An exciton in a dielectric quantum well

Both carriers lie in the midplane of a slab of width L = 0.5, with 7/3 times its surroundings' permittivity, so v = 1/r + 2Σ 0.4ⁿ/√(r² + 0.25n²) over n ≥ 1. In excitonic units the relative motion in the continuum plane has H = −½∇² + V, with V = −v. Enclose E, the third level with angular momentum m = 1.

Bounds are rounded outwards (lower ones down, upper ones up), and coefficients so as to lower each tangent and raise the parabola. Gaps and percentages come from the printed numbers.

On radial functions, with measure r dr, H = −½(d²/dr² + (1/r)d/dr) + 0.5/r² + V. Near 0, v ≈ 1/r + 2.043, and far out v ≈ (7/3)/r − (35/54)/r³. Since V ≥ −(7/3)/r, the Coulomb level with two nodes, n = 7/2, gives E ≥ −(7/3)²/(2·3.5²) = −2/9. V is convex in 1/r, so it lies above its tangent at r = 5.5, −0.0068 − 2.277/r. Hence E ≥ −0.0068 − 2.277²/(2·3.5²) ≥ −0.2185. V is concave in r², so it lies below the parabola −0.2183 + 0.000284r² that touches at r = 16. Its frequency is ω = √0.000568, so E ≤ −0.2183 + 6ω ≤ −0.0753.

Some values, each from the unrounded v:
r | r·v | V | tangent | parabola
0.3 | 1.54 | −5.13 | −7.60 | −0.218
0.9 | 2.01 | −2.23 | −2.54 | −0.218
2 | 2.22 | −1.11 | −1.15 | −0.217
4 | 2.30 | −0.574 | −0.576 | −0.214
6 | 2.32 | −0.386 | −0.386 | −0.208
9 | 2.33 | −0.258 | −0.260 | −0.195
10 | 2.33 | −0.233 | −0.235 | −0.190
20 | 2.33 | −0.117 | −0.121 | −0.105
40 | 2.33 | −0.0583 | −0.0637 | 0.236

Temple's E ≥ ⟨H⟩ − variance/(ρ − ⟨H⟩) needs a floor ρ under all but three levels of m = 1. The tangent at r = 8.6, with n = 9/2, gives −0.002 − 2.309²/(2·4.5²) ≥ −0.1337. That is used as ρ.

Lehmann's and Ritz's bounds from r (1 + (α − 2/3)r)exp(−αr), with a geometric sequence of α chosen afresh in each row. The moments (uncertified) are Ritz's, and the variance is that of the mixture with the highest Temple bound. Gaps are relative to the binding at the best upper bound.
functions | first α | ratio | ⟨r⟩ | ⟨v⟩ | variance | lower | upper | gap/binding | seconds, given the α
3 | 0.54 | 1.5 | 8.49 | 0.393 | 1.1e-4 | −0.1995 | −0.1977 | 0.0091 | 0.02
4 | 0.5 | 1.5 | 8.83 | 0.369 | 6.0e-5 | −0.19877 | −0.19784 | 0.0047 | 0.01
5 | 0.6 | 1.2 | 8.64 | 0.375 | 1.4e-5 | −0.19826 | −0.19807 | 9.6e-4 | 0.02
7 | 0.6 | 1.2 | 8.63 | 0.376 | 5.8e-6 | −0.198166 | −0.198082 | 4.2e-4 | 0.02
10 | 0.6 | 1.2 | 8.63 | 0.376 | 1.4e-7 | −0.1980842 | −0.1980823 | 9.6e-6 | 0.02
14 | 0.6 | 1.2 | 8.63 | 0.376 | 3.3e-10 | −0.1980824111 | −0.1980824059 | 2.6e-8 | 0.04

So −0.1980824111 ≤ E ≤ −0.1980824059. Half of the variance comes from r < 2.7 with three functions, and from r < 1.3 with 14. Relative to the binding energy, the earlier lower bounds fall short of the best upper one by 12% (Coulomb) and 10% (tangent).

Some low levels:
m, level | tangent | parabola | lower | upper
0, 1 | −3.876 | −1.715 | −3.60868 | −3.60867
1, 1 | −0.975 | −0.609 | −0.90552 | −0.90551
0, 2 | −0.975 | −0.292 | −0.77491 | −0.77490
2, 1 | −0.4121 | −0.292 | −0.40157 | −0.40156
1, 2 | −0.4121 | −0.1681 | −0.36938 | −0.36937
0, 3 | −0.4121 | −0.1082 | −0.33205 | −0.33203
So 2p lies at least 0.13 below 2s, with which 1/r makes it degenerate. The first two s levels' upper bounds give binding energies in the ratio 4.7, against 9 for 1/r.